Bounding an observable with 2-RDM conditions: 9 electrons in 7 orbitals of the radical ClC1=[C]O1

The radical C₂ClO (SMILES ClC1=[C]O1, with its heavy atoms numbered from the left). Bond lengths in Å: C2–C3, C2–O 1.35; C3–O 1.48. We keep 9 electrons in 7 atom-centred combinations of ROHF/cc-pVDZ orbitals of the doublet, and freeze the other 28. They are 1 = sp(C2→C3), 2 = sp(C3→C2), 3 = p(C2), 4 = p(C3), 5 = p(O), 6 = p(Cl), 7 = sp(C3).

H = Σ h_pq E_pq + ½ Σ (pq|rs)(E_pq E_rs − δ_qr E_ps), where E_pq = a_p†a_q + b_p†b_q, and a and b annihilate up and down electrons. Our bounds are for this finite model, defined by these rounded integrals, with h_pq = h_qp, (pq|rs) = (qp|rs) = (rs|pq) and all others zero. Repulsion integrals under 3 were replaced by their mean field. All energies are in millihartree.
h11 = −3617, h22 = −3601, h33 = −3313, h44 = −3312, h55 = −3178, h66 = −2468, h77 = −3249, h12 = −561, h17 = 39, h27 = −168, h34 = −105, h35 = −121, h36 = −74, h45 = −88, h46 = 5, h56 = 17
(11|11) = 838, (11|22) = 527, (11|33) = 628, (11|44) = 403, (11|55) = 337, (11|66) = 267, (11|77) = 338, (22|22) = 812, (22|33) = 401, (22|44) = 619, (22|55) = 326, (22|66) = 195, (22|77) = 547, (33|33) = 632, (33|44) = 339, (33|55) = 343, (33|66) = 288, (33|77) = 281, (44|44) = 625, (44|55) = 318, (44|66) = 174, (44|77) = 559, (55|55) = 799, (55|66) = 188, (55|77) = 280, (66|66) = 540, (66|77) = 156, (77|77) = 645
(12|12) = 16, (13|13) = 78, (14|14) = 3, (17|17) = 15, (23|23) = 4, (24|24) = 66, (27|27) = 44, (34|34) = 6, (35|35) = 4, (36|36) = 4, (37|37) = 3, (47|47) = 90
(11|12) = 28, (11|17) = −65, (11|27) = 32, (11|36) = −11, (11|45) = 3, (11|56) = −3, (22|12) = 23, (22|17) = −6, (22|27) = 44, (22|35) = 3, (22|36) = −8, (22|46) = 3, (33|12) = 7, (33|17) = −47, (33|27) = 24, (33|34) = −9, (33|36) = −3, (33|45) = 3, (33|56) = −4, (44|17) = 11, (44|27) = 18, (44|34) = −6, (44|35) = 4, (44|36) = −7, (44|45) = 3, (44|46) = 5, (55|17) = −12, (55|36) = −4, (66|17) = −15, (66|27) = 10, (66|34) = −4, (66|35) = −3, (66|36) = 3, (77|12) = −17, (77|17) = 37, (77|27) = −27, (77|34) = −16, (77|36) = −5, (77|46) = 6
(12|17) = −6, (12|27) = 10, (12|34) = 7, (13|14) = 7, (13|15) = −3, (13|16) = −7, (13|23) = 7, (13|24) = 22, (13|37) = −9, (13|47) = 13, (14|23) = 3, (14|24) = 5, (14|47) = 6, (17|27) = −14, (23|24) = 9, (23|47) = 7, (24|37) = −3, (24|47) = 43, (27|34) = 4, (37|47) = −10

We want two-sided bounds on A = q3q4, a charge correlation of p(C2) and p(C3), in the lowest doublet. Which conditions matter for it? The variational 2-RDM (two-electron reduced density matrix) lower bound, or bootstrap, is a semidefinite program. Its unknowns are the one- and two-body moments (expectation values), and it minimizes ⟨H⟩ under conditions that the true state meets. The moments that it finds, the minimizer, need not be those of any state. They can be taken real, and averaged over spin rotations and the changes of orbitals' signs that leave H unchanged. For an open shell, averaging over rotations makes the program smaller but the bound weaker. We start with the sum rules ⟨N⟩ = 9, ⟨E_pq N⟩ = 9⟨E_pq⟩ and ⟨S²⟩ = ¾, and with ⟨O†O⟩ ≥ 0 for every O that removes two electrons (the P condition), adds two (Q) or moves one (G). To bound A, we minimize ⟨A⟩ or ⟨−A⟩ instead, with the ceiling ⟨H⟩ ≤ −17782.37, which is just above the energy of the trial state. At each step we try further conditions, going on to larger ones, up to a limit, if none gains much. We shortlist them by their results, and from that list keep the cheapest that narrows the range at least three quarters as much as the best. Tables also give the gain in the energy bound.

For orbital 1, say, α1 = a1†a1, β1 = b1†b1, α1′ = 1 − α1, n1 = E11, m1 = 2 − n1, q1 = n1 − 1, S1 is its spin, and z1 and s1 project on zero and single occupation. A configuration lists the number of electrons in each orbital. We compare with a trial state, here the lowest doublet eigenvector, at −17782.379. Its main configurations, with their weights rounded down, are 1110222 18.0%, 1111122 13.6%, 1101222 9.0%, 1120122 7.5%, 2010222 7.3%, 2011122 7.2%. Numbers are computed in floating point unless they are called proved. Proved bounds are rounded outwards. Unproved energies and gains can be off by 1 in their last digit, as we round them so that they add up. Working uses the printed numbers, an expectation value given without working uses the unrounded moments, and a 0 may be a small number rounded.

The trial state has ⟨A⟩ = −0.1887. Adding λA to H, made Hermitian, would change its energy by λ⟨A⟩ − ½χλ² to second order, with χ = 0.541 per hartree. So actual states with a small extra energy g can shift ⟨A⟩ by about √(2χg). P, Q and G bound the energy by −17792.606, which is g = 10.236 below the ceiling, and that suggests a range of ±0.1052. Diagonalizing H + λA for all λ shows that actual doublet states within that g shift it by −0.1149 and +0.0937 at most.

Step 1. The range is −0.3014 to −0.0479, a width of 0.2535. We always look at the end that is further from the trial state's value. Here that is the upper end, the minimizer of ⟨−A⟩. We show a few of the moments, rounded, in units of 10⁻⁴. We mostly pick ones that differ a lot from the trial state's, or that A or a test below depends on.
moment | meaning | trial state | minimizer
q3 | excess electrons in p(C2) | −324 | −1206
q5 | excess electrons in p(O) | 5591 | 6285
q3q4 | excess electrons in p(C2) times excess electrons in p(C3) | −1887 | −479
S1·S2 | spin correlation of sp(C2→C3) and sp(C3→C2) | −4117 | −4294
S2·S3 | spin correlation of sp(C3→C2) and p(C2) | −158 | −325
E27 | an electron from sp(C3) to sp(C3→C2) | 99 | 229
E53m3 | an electron from p(C2) to p(O), times holes in p(C2) | 1549 | 1897
Against the trial state, the minimizer changes the terms of H that move no electrons by −27.59. Among the others, it saves most on moving an electron from sp(C3) to sp(C3→C2) (−5.67), then two electrons from sp(C3→C2) and sp(C3) to p(C3) (−2.07).

In the first two steps we search separately for broken equations ⟨[H, E_pq]⟩ = 0, and may reserve a numbered test for one of them, even if other kinds of test promise more. To find the other numbered tests, we scan thousands of simple inequalities at the minimizer, and pick a few that it breaks, favouring short ones with a large estimated gain. For contrast, we sometimes add one that it meets.

(1) An eigenstate's energy doesn't change to first order when p(O) is rotated into p(C2), so ⟨[H, E35]⟩ = 0. We write out the commutator's largest terms, with the moments as plain numbers, and add the others last.
⟨[H, E35]⟩ = ⟨728 E53 − 448 E53n5 − 118.5 q5 − 281 E53m3 + 82 E43 − 150 E54 + 78 E13E51 + …⟩ = 728(0.3733) − 448(0.3675) − 118.5(0.6285) − 281(0.1897) + 82(0.5706) − 150(0.2503) + 78(−0.1955) + (−1.06) ≈ −27.73, which is impossible.

(2) An odd number of electrons in sp(C2→C3), sp(C3→C2) and p(C2) leaves a net spin. With Y = q1 + q2 + q3 and T = S1 + S2 + S3, Y + 2Tz is odd, so its square is at least 1, and averaging over rotations gives 3Y² + 4T² ≥ 3.
⟨Y²⟩ = ⟨3 − s1 − s2 − s3 + 2 q1q2 + 2 q1q3 + 2 q2q3⟩ = 30000 − 5731 − 5736 − 6474 + 2(−4240) + 2(−682) + 2(560) = 3335
⟨T²⟩ = ⟨¾ s1 + ¾ s2 + ¾ s3 + 2 S1·S2 + 2 S1·S3 + 2 S2·S3⟩ = ¾(5731) + ¾(5736) + ¾(6474) + 2(−4294) + 2(309) + 2(−325) ≈ 4836
⟨3Y² + 4T² − 3⟩ = 3(3335) + 4(4836) − 30000 = −651, which is impossible. The trial state gives 150.

(3) X = q5 − q1 − q2 takes integer values, so X² ≥ X.
⟨X⟩ = ⟨q5 − q1 − q2⟩ = 6285 − 1149 − (−1160) = 6296
⟨X²⟩ = ⟨3 − s1 − s2 − s5 + 2 q1q2 − 2 q1q5 − 2 q2q5⟩ = 30000 − 5731 − 5736 − 3709 + 2(−4240) − 2(766) − 2(−642) = 6096
⟨½X(X − 1)⟩ = ½(6096) − ½(6296) = −100, which is impossible. The trial state gives 31.

Erdahl's T1 condition is ⟨O†O + OO†⟩ ≥ 0 for any sum O of products of three annihilators. The three-body terms cancel. T2 is like T1, but for products of a creator followed by two annihilators. T2′ extends T2 by letting each of its two squares add its own single annihilators, on any of the same orbitals, to O. Braces limit O to some orbitals. Three sets in braces give the orbitals for each of O's three factors. Doublet or quartet limits O to that spin. We can ask that a few orbitals have a positive reduced density matrix, with only the electron numbers and spins that the other orbitals can complete. Its higher moments are new unknowns, shared with any other condition on those orbitals. The Brillouin conditions are ⟨[H, E_pq]⟩ = 0, which holds in any eigenstate.
A condition's cost is its number of Lagrange multipliers: one for an equation or inequality, and r(r + 1)/2 for each spin block with r rows, which makes 3724 for P, Q and G.
To search for good orbitals for a type of condition, we estimate the gains of many choices for the end that we look at, solve with up to three of the most promising, and list the best for that end. Other candidates may just take the orbitals of a numbered test. In all we solve with 16 conditions, and list 9.
condition | cost | energy gain | least ⟨A⟩ | greatest ⟨A⟩ | width
(3) alone | 1 | 0.179 | −0.3014 | −0.0521 | 0.2493
(1) alone | 1 | 0.000 | −0.2814 | −0.0566 | 0.2248
Brillouin conditions | 21 | 0.000 | −0.2662 | −0.0696 | 0.1966
density matrix of {1,2,3} | 104 | 0.850 | −0.2951 | −0.0627 | 0.2324
(3) for every choice of orbitals | 105 | 0.179 | −0.3014 | −0.0521 | 0.2493
doublet T1 on {1,7}{2,4}{3,4} | 105 | 0.377 | −0.2992 | −0.0627 | 0.2365
T2′ on {1,7}†{1}{2,7} | 115 | 0.216 | −0.3012 | −0.0563 | 0.2449
quartet T2 on {1,2,3,7} | 300 | 1.088 | −0.2926 | −0.0613 | 0.2313
T2 on {1,3,5,7}†{1}{2,3,7} | 378 | 0.764 | −0.2992 | −0.0625 | 0.2367
The Brillouin conditions close 0% of the energy gap, but 22% of the range. We keep the Brillouin conditions.

Step 2. We look at the upper end, the minimizer of ⟨−A⟩.
moment | meaning | trial state | minimizer
q3q4 | excess electrons in p(C2) times excess electrons in p(C3) | −1887 | −696
S1·S2 | spin correlation of sp(C2→C3) and sp(C3→C2) | −4117 | −4318
S1·S4 | spin correlation of sp(C2→C3) and p(C3) | −103 | −250
S3·S4 | spin correlation of p(C2) and p(C3) | −1862 | −2420
E27 | an electron from sp(C3) to sp(C3→C2) | 99 | 181

(4) An orbital that is empty or doubly occupied acts as a spin ½ (Anderson's pseudospin), which adding a pair flips. W = ¼[(n5 − 1)(n7 − 1) − (E57² + E75²)] is a product of the pseudospins of p(O) and sp(C3). It is ¼ or −¾ if neither is singly occupied, and otherwise 0. So W ≤ ¼(1 − s5).
⟨¼(1 − s5) − W⟩ = ⟨¼ − ¼ q5 − ¼ s5 + ¼ q5m7 + ½ E57²⟩ = 2500 − ¼(5559) − ¼(4424) + ¼(116) + ½(−30) = 18.25, so it holds. The trial state gives 38.

(5) An odd number of electrons in sp(C2→C3), sp(C3→C2) and p(C3) leaves a net spin. With Y = q1 + q2 + q4 and T = S1 + S2 + S4, Y + 2Tz is odd, so 3Y² + 4T² ≥ 3.
⟨Y²⟩ = ⟨3 − s1 − s2 − s4 + 2 q1q2 + 2 q1q4 + 2 q2q4⟩ = 30000 − 5763 − 5765 − 5510 + 2(−4208) + 2(−67) + 2(−79) = 4254
⟨T²⟩ = ⟨¾ s1 + ¾ s2 + ¾ s4 + 2 S1·S2 + 2 S1·S4 + 2 S2·S4⟩ = ¾(5763) + ¾(5765) + ¾(5510) + 2(−4318) + 2(−250) + 2(247) = 4136.5
⟨3Y² + 4T² − 3⟩ = 3(4254) + 4(4136.5) − 30000 = −692, which is impossible. The trial state gives 227.

(6) This tests the spins and occupations of sp(C2→C3), sp(C3→C2) and p(C2) with the T1 operators u = a1a2b3 and v = a1b2a3, writing (u,v) for ⟨u†v + vu†⟩.
(u,u) = ⟨α1α2β3 + α1′α2′β3′⟩ = ⟨¼ + ¼ q1q2 + ¼ q1q3 + ¼ q2q3 + ⅓ S1·S2 − ⅓ S1·S3 − ⅓ S2·S3⟩ = 2500 + ¼(−4208) + ¼(−555) + ¼(425) + ⅓(−4318) − ⅓(306) − ⅓(−320) ≈ −19.2, which is already impossible
(v,v) = ⟨α1β2α3 + α1′β2′α3′⟩ = ⟨¼ + ¼ q1q2 + ¼ q1q3 + ¼ q2q3 − ⅓ S1·S2 + ⅓ S1·S3 − ⅓ S2·S3⟩ = 2500 + ¼(−4208) + ¼(−555) + ¼(425) − ⅓(−4318) + ⅓(306) − ⅓(−320) = 3063.5
(u,v) = ⟨−a2†b3†b2a3⟩ = ⟨⅔ S2·S3⟩ = ⅔(−320) ≈ −213
For O = 13u + v, (O,O) = 169(−19.2) + 3063.5 + 26(−213) ≈ −5719, which is impossible. The trial state gives 2257.

We solve with 11 conditions, and list 7.
condition | cost | energy gain | least ⟨A⟩ | greatest ⟨A⟩ | width
(5) for every choice of orbitals | 35 | 0.260 | −0.2614 | −0.0769 | 0.1845
quartet T1 on {1,2,3,4,7} | 55 | 0.689 | −0.2601 | −0.0804 | 0.1797
density matrix of {1,2,4} | 104 | 0.341 | −0.2620 | −0.0775 | 0.1845
(6) for every choice of orbitals | 210 | 0.144 | −0.2655 | −0.0779 | 0.1876
T2 on {1,2,7} | 423 | 0.543 | −0.2626 | −0.0794 | 0.1832
quartet T2 on {2,3,4,5,7}†{1,4,7}{2,4,7} | 465 | 1.303 | −0.2581 | −0.0865 | 0.1716
T2′ on {1,5,7}†{1,5}{2,7} | 606 | 0.613 | −0.2662 | −0.0824 | 0.1838
We keep quartet T2 on {2,3,4,5,7}†{1,4,7}{2,4,7}.

Step 3. We look at the upper end, the minimizer of ⟨−A⟩.
moment | meaning | trial state | minimizer
q3q4 | excess electrons in p(C2) times excess electrons in p(C3) | −1887 | −865
S1·S2 | spin correlation of sp(C2→C3) and sp(C3→C2) | −4117 | −4240
S2·S3 | spin correlation of sp(C3→C2) and p(C2) | −158 | −310
S3·S4 | spin correlation of p(C2) and p(C3) | −1862 | −2320
E27 | an electron from sp(C3) to sp(C3→C2) | 99 | 197

(7) This tests a diagonal element of T2 on sp(C2→C3), sp(C3→C2) and p(O), with u = a5†a1a2.
(u,u) = ⟨α1α2α5′ + α1′α2′α5⟩ = ⟨¼ + ¼ q1q2 − ¼ q1q5 − ¼ q2q5 + ⅓ S1·S2 − ⅓ S1·S5 − ⅓ S2·S5⟩ = 2500 + ¼(−4264) − ¼(669) − ¼(−565) + ⅓(−4240) − ⅓(39) − ⅓(−15) ≈ −13.3, which is impossible. The trial state gives 11.1.

(8) An odd number of electrons in sp(C2→C3), sp(C3→C2), p(C2) and p(Cl) leaves a net spin. With Y = q1 + q2 + q3 − m6 and T = S1 + S2 + S3 + S6, Y + 2Tz is odd, so 3Y² + 4T² ≥ 3.
⟨Y²⟩ = ⟨3 + m6 − s1 − s2 − s3 + 2 z6 + 2 q1q2 + 2 q1q3 − 2 q1m6 + 2 q2q3 − 2 q2m6 − 2 q3m6⟩ = 3332
⟨T²⟩ = ⟨¾ s1 + ¾ s2 + ¾ s3 + ¾ s6 + 2 S1·S2 + 2 S1·S3 + 2 S1·S6 + 2 S2·S3 + 2 S2·S6 + 2 S3·S6⟩ = 4922
⟨3Y² + 4T² − 3⟩ = 3(3332) + 4(4922) − 30000 = −316, which is impossible. The trial state gives 144.

We solve with 22 conditions, and list 10. From a long list like this one we also drop some at random, but never the best of all for that end.
condition | cost | energy gain | least ⟨A⟩ | greatest ⟨A⟩ | width
(7) alone | 1 | 0.000 | −0.2581 | −0.0868 | 0.1713
(8) alone | 1 | 0.006 | −0.2581 | −0.0873 | 0.1708
T1 on {7}{3,4,5}{3,4,5} | 51 | 0.507 | −0.2581 | −0.1010 | 0.1571
(7) for every choice of orbitals | 105 | 0.000 | −0.2579 | −0.0868 | 0.1711
T2 on {3,4,5}†{7}{3,4,5} | 216 | 0.031 | −0.2581 | −0.0887 | 0.1694
T2′ on {3,4,5} | 606 | 0.008 | −0.2581 | −0.0910 | 0.1671
density matrix of {1,2,3,6} | 847 | 0.439 | −0.2526 | −0.0919 | 0.1607
T1 on {3,4,5,6,7} | 875 | 0.905 | −0.2560 | −0.1077 | 0.1483
T2′ on {3,4,5,6}†{3,4}{3,4,5,6} | 1806 | 0.743 | −0.2575 | −0.1039 | 0.1536
quartet T2 on {1,2,3,4,5,6}†{1,3,4,7}{2,3,4,7} | 1830 | 1.516 | −0.2498 | −0.0963 | 0.1535
We keep T1 on {3,4,5,6,7}.

Step 4. We look at the upper end, the minimizer of ⟨−A⟩.
moment | meaning | trial state | minimizer
q3q4 | excess electrons in p(C2) times excess electrons in p(C3) | −1887 | −1077
S1·S2 | spin correlation of sp(C2→C3) and sp(C3→C2) | −4117 | −4224
S2·S3 | spin correlation of sp(C3→C2) and p(C2) | −158 | −290
S3·S4 | spin correlation of p(C2) and p(C3) | −1862 | −2202
E27 | an electron from sp(C3) to sp(C3→C2) | 99 | 202

(9) An odd number of electrons in sp(C2→C3), sp(C3→C2) and p(C3) leaves a net spin. With Y = q1 + q2 + q4 and T = S1 + S2 − S4, Y + 2Tz is odd, so 3Y² + 4T² ≥ 3.
⟨Y²⟩ = ⟨3 − s1 − s2 − s4 + 2 q1q2 + 2 q1q4 + 2 q2q4⟩ = 30000 − 5653 − 5664 − 5218 + 2(−4276) + 2(−3) + 2(−108) = 4691
⟨T²⟩ = ⟨¾ s1 + ¾ s2 + ¾ s4 + 2 S1·S2 − 2 S1·S4 − 2 S2·S4⟩ = ¾(5653) + ¾(5664) + ¾(5218) + 2(−4224) − 2(−187) − 2(185) ≈ 3957
⟨3Y² + 4T² − 3⟩ = 3(4691) + 4(3957) − 30000 = −99, which is impossible. The trial state gives 282.

(10) This tests the amplitude for moving an electron from sp(C2→C3) to sp(C3→C2) with the T1 operators u = a1a2a3, v = a2a4a7 and w = a1a4a7.
(u,u) = ⟨α1α2α3 + α1′α2′α3′⟩ = ⟨¼ + ¼ q1q2 + ¼ q1q3 + ¼ q2q3 + ⅓ S1·S2 + ⅓ S1·S3 + ⅓ S2·S3⟩ = −17, which is already impossible
(v,v) = ⟨α2α4α7 + α2′α4′α7′⟩ = ⟨¼ + ¼ q2 + ¼ q4 + ¼ q2q4 − ¼ q2m7 − ¼ q4m7 + ⅓ S2·S4 + ⅓ S2·S7 + ⅓ S4·S7⟩ = 1208
(w,w) = ⟨α1α4α7 + α1′α4′α7′⟩ = ⟨¼ + ¼ q1 + ¼ q4 + ¼ q1q4 − ¼ q1m7 − ¼ q4m7 + ⅓ S1·S4 + ⅓ S1·S7 + ⅓ S4·S7⟩ = 1656
(u,v) = ⟨−a1†a3†a7a4⟩ = ⟨−⅙ E14E37 + ⅙ E34E17⟩ = 54
(u,w) = ⟨a2†a3†a7a4⟩ = ⟨⅙ E24E37 − ⅙ E34E27⟩ = 45
(v,w) = ⟨a2†a1α4 − a2†a1α7′⟩ = ⟨⅙ E21 + ⅙ E21q4 − ⅙ E21m7 − ⅙ E41E24 − ⅙ E27E71⟩ = 1399
For O = 13u − 3v + 2w, (O,O) = 169(−17) + 9(1208) + 4(1656) − 78(54) + 52(45) − 12(1399) = −4037, which is impossible. The trial state gives 790.

We solve with 22 conditions, and list 10.
condition | cost | energy gain | least ⟨A⟩ | greatest ⟨A⟩ | width
(9) alone | 1 | 0.000 | −0.2560 | −0.1078 | 0.1482
(10) alone | 1 | 0.046 | −0.2560 | −0.1101 | 0.1459
(10) with any coefficients | 6 | 0.048 | −0.2560 | −0.1103 | 0.1457
(9) for every choice of orbitals | 105 | 0.029 | −0.2559 | −0.1078 | 0.1481
T1 on {1,2,3,4,7} | 875 | 2.598 | −0.2410 | −0.1245 | 0.1165
quartet T2 on {1,2,3,4,6}†{1,3,4,7}{2,3,4,7} | 1275 | 1.076 | −0.2492 | −0.1131 | 0.1361
quartet T2 on {1,2,3,4,5,6}†{1,3,4,7}{2,3,4,7} | 1830 | 1.366 | −0.2482 | −0.1153 | 0.1329
T1 on {1,2,3,4}{1,3,4,7}{1,2,4,5,7} | 2226 | 3.221 | −0.2381 | −0.1305 | 0.1076
T2′ on {1,2,7}†{1,2,7}{3,4,5} | 2589 | 1.761 | −0.2450 | −0.1167 | 0.1283
T1 on {1,2,3,4,5,7} | 2695 | 3.530 | −0.2365 | −0.1322 | 0.1043
We keep T1 on {1,2,3,4}{1,3,4,7}{1,2,4,5,7}.

Step 5. We look at the upper end, the minimizer of ⟨−A⟩.
moment | meaning | trial state | minimizer
s3 | p(C2) singly occupied | 6132 | 6519
q3q4 | excess electrons in p(C2) times excess electrons in p(C3) | −1887 | −1305
S3·S4 | spin correlation of p(C2) and p(C3) | −1862 | −2169
E27 | an electron from sp(C3) to sp(C3→C2) | 99 | 169
E47² | a pair from sp(C3) to p(C3) | −1283 | −1443

Three-positivity is ⟨O†O⟩ ≥ 0 for every O with terms of degree one and three, with the three-body moments as new unknowns.
We solve with 21 conditions, and list 10.
condition | cost | energy gain | least ⟨A⟩ | greatest ⟨A⟩ | width
T2′ on {3,4,6} | 606 | 0.002 | −0.2381 | −0.1306 | 0.1075
quartet T1 | 630 | 0.190 | −0.2374 | −0.1321 | 0.1053
three-positivity on {3,4,6} | 1094 | 0.054 | −0.2379 | −0.1314 | 0.1065
T2 on {1,2,7}†{1,2}{3,4,5,6} | 1476 | 0.140 | −0.2366 | −0.1311 | 0.1055
T1 on {1,2,3,4,6,7} | 2695 | 0.953 | −0.2323 | −0.1345 | 0.0978
T2′ on {3,4,5,6} | 2928 | 0.218 | −0.2378 | −0.1356 | 0.1022
T2 on {1,2,3,4,5,7}†{1,7}{2,3,4,7} | 4998 | 0.229 | −0.2368 | −0.1311 | 0.1057
all of T1 | 6958 | 1.917 | −0.2272 | −0.1428 | 0.0844
quartet T2 | 10878 | 1.614 | −0.2272 | −0.1408 | 0.0864
T2 on {1,2,3,4,5,7}†{1,2,3,4,7}{1,2,3,4,7} | 13155 | 0.910 | −0.2302 | −0.1354 | 0.0948
We keep all of T1.

Step 6. We look at the upper end, the minimizer of ⟨−A⟩.
moment | meaning | trial state | minimizer
s3 | p(C2) singly occupied | 6132 | 6478
q3q4 | excess electrons in p(C2) times excess electrons in p(C3) | −1887 | −1428
S3·S4 | spin correlation of p(C2) and p(C3) | −1862 | −2111
E27 | an electron from sp(C3) to sp(C3→C2) | 99 | 145
E47² | a pair from sp(C3) to p(C3) | −1283 | −1444

The stability condition is ⟨[O†, [H, O]]⟩ ≥ 0 for every combination O of the E_pq, which keeps N and S and so can't lower the energy.
We solve with 12 conditions, and list 6.
condition | cost | energy gain | least ⟨A⟩ | greatest ⟨A⟩ | width
T2′ on {1,2,7} | 606 | 0.000 | −0.2271 | −0.1428 | 0.0843
density matrix of {1,2,4,7} | 847 | 0.419 | −0.2232 | −0.1467 | 0.0765
stability condition | 1225 | 0.000 | −0.2272 | −0.1428 | 0.0844
density matrices of {1,2,4,7} and {3,4,5,6} | 1694 | 0.574 | −0.2224 | −0.1506 | 0.0718
T2 on {3,4,5,6} | 2380 | 0.025 | −0.2271 | −0.1443 | 0.0828
T2 on {1,2,3,4,7}†{1,3,4,7}{2,3,4,7} | 7945 | 0.069 | −0.2259 | −0.1434 | 0.0825
We keep the density matrices of {1,2,4,7} and {3,4,5,6}.

For comparison, we add whole conditions to P, Q and G in place of ours.
condition | cost | energy gap | width | width with the Brillouin conditions too
all of T1 | 6958 | 3.043 | 0.1234 | 0.0868
all of T2′ | 74781 | 0.350 | 0.0399 | 0.0261

For the member of the multiplet with Sz = S, which S₊ annihilates, instead of the average over rotations, P, Q and G alone would cost 10675 and leave an energy gap of 4.963.

For the conditions that we kept, the Lagrange multipliers write A and −A as constants plus terms with nonnegative expectation values (sum-of-squares certificates, too long to print). Rounding them and the trial state, checking in exact arithmetic and rounding the result outwards proves −0.2224 ≤ ⟨A⟩ ≤ −0.1506.